Magnetization steps of spins 1/2 on a triakis octahedron

All 14 sites have spin s = 1/2. H = Σ J Sᵢ·Sⱼ over 36 bonds:
J = 1 on the path 1–2–…–13, 1–4, 1–12, 2–4, 2–6, 2–7, 2–8, 2–12, 2–14, 3–6, 4–6, 4–10, 4–12, 4–13, 5–10, 6–8, 6–9, 6–10, 8–10, 8–11, 8–12, 8–14, 10–12, 10–13, 12–14
Bound the lowest energy E(S) of each total spin. With M the total Sᶻ, which M are provably the ground state's in H − hM?

Bounds on E(S) are rounded outwards (lower ones down, upper ones up). Gaps, steps and percentages come from the printed numbers.

The polarized state has E(7) = 36×0.25 = 9. A magnon Σ uᵢS⁻ᵢ lowers this by ε if εuᵢ = Σⱼ J sⱼ(uᵢ − uⱼ). Here Σⱼ J sⱼ is 1.5 on {1,3,5,7,9,11,13,14} and 4 on {2,4,6,8,10,12}, which leads to ε(ε − 3/2)⁴(ε − 7/2)(ε − 5)²(ε² − (11/2)ε + 5)³ = 0. The largest ε is 5 (2-fold). Magnons are bosons whose hard cores and SᶻSᶻ repulsion (J > 0) only raise the energy, so E(7 − k) ≥ 9 − 5k, and ε is the saturation field. A mode with this ε has u = 1 on {2,10} and −1 on {4,8}, and 0 elsewhere.

For S = 3, split H − (37/11)M into solvable pieces and their symmetry images, whose minima add up to a lower bound. S(A) sums the spins on the sites A, and a ⊗ b → c gives the sizes of two spins and of their sum. M′ is a piece's own M:
  (1/22) S₂·S(1,3) − (3/44)M′ is least at 1/2 ⊗ 1 → 1/2: (1/22)×(−1) − (3/44)×(1/2) = −7/88 [24 images]
  (3/22) S₂·S(1,3,7) − (3/11)M′ is least at 1/2 ⊗ 3/2 → 1: (3/22)×(−5/4) − (3/11)×1 = −39/88 [24 images]
  (1/4) S(1,2,4,12)² − (1/2)M′ is least at spin 0: (1/4)×0 − (1/2)×0 = 0 [8 images]
Bonds in several pieces get their full J: 1/2 + 3×3/22 + 2×1/22 = 1 on 1–2; 2×1/2 = 1 on 2–4 (and bonds equivalent by symmetry). The pieces' fields total 1/2 + 9×3/11 + 6×3/44 = 37/11 on 1, 3, 5, 7, 9, 11, 13, 14; 4×1/2 + 4×3/11 + 4×3/44 = 37/11 on 2, 4, 6, 8, 10, 12. Subtract the squares' s(s+1) terms, 6. The sum is −24×7/88 − 24×39/88 − 6 = −204/11, so at M = S, E(S) ≥ −204/11 + (37/11)S.

A moment bound minimizes ⟨H⟩ requiring only ⟨O†O⟩ ≥ 0 for spin polynomials O of a given degree (at degree 3, scalars and vectors on connected sites), and that S² acts as S(S+1) in the moments used. From degree 2 it also uses two facts about a sector's lowest state: ⟨[H, Sᵢ·Sⱼ×Sₖ]⟩ = 0, and ⟨[O, [H, O]]⟩ ≥ 0 for O = Σ c Sᵢ·Sⱼ. At S = 3 the sizes are 7 (<0.1 s), 102 (0.1 s) and 709 (2 s) moments. Certified bounds on E(S), with the pieces retuned for each S:
S | multiplets | magnons ≥ | pieces ≥ | degree 1 ≥ | degree 2 ≥ | degree 3 ≥ | trial ≤
6 | 13 | 4.000 | 3.750 | −5.950 | 3.915 | 3.999 | 4.000
5 | 77 | −1.000 | −1.500 | −8.474 | −0.249 | −0.210 | −0.209
4 | 273 | −6.000 | −5.091 | −9.992 | −3.410 | −3.301 | −3.293
3 | 637 | −11.000 | −8.455 | −10.501 | −5.465 | −5.357 | −5.316
2 | 1001 | −16.000 | −9.000 | −10.501 | −6.540 | −6.225 | −6.067
1 | 1001 | −21.000 | −9.000 | −10.463 | −6.892 | −6.737 | −6.686
0 | 429 | −26.000 | −9.000 | −10.393 | −6.561 | −6.363 | −6.264

Relative to the spectrum's width, about 9 + 6.686 = 15.686, the worst gaps to the trial energies are 126% for magnons (at S = 0), 20% for pieces (at S = 3), 63% for degree 1 (at S = 6), 3.0% for degree 2 (at S = 2) and 1.0% for degree 3 (at S = 2).

M = S is lowest wherever its trial energy − hS is below the lower bound − hS′ of every other spin S′. That proves these steps below saturation:
  M = 1 between h = 0 and −6.225 + 6.686 = 0.461
  M = 2 between h = −6.067 + 6.737 = 0.67 and −5.357 + 6.067 = 0.71
  M = 3 between h = −5.316 + 6.225 = 0.909 and −3.301 + 5.316 = 2.015
  M = 4 between h = −3.293 + 5.357 = 2.064 and −0.21 + 3.293 = 3.083
  M = 5 between h = −0.209 + 3.301 = 3.092 and 4 + 0.209 = 4.209
  M = 6 between h = 4 + 0.21 = 4.21 and 9 − 4 = 5
The widest of these, at 5/7 of the full M, spans 22% of the saturation field. With the upper and lower bounds swapped, the same test shows that S = 0 is never lowest at any h ≥ 0.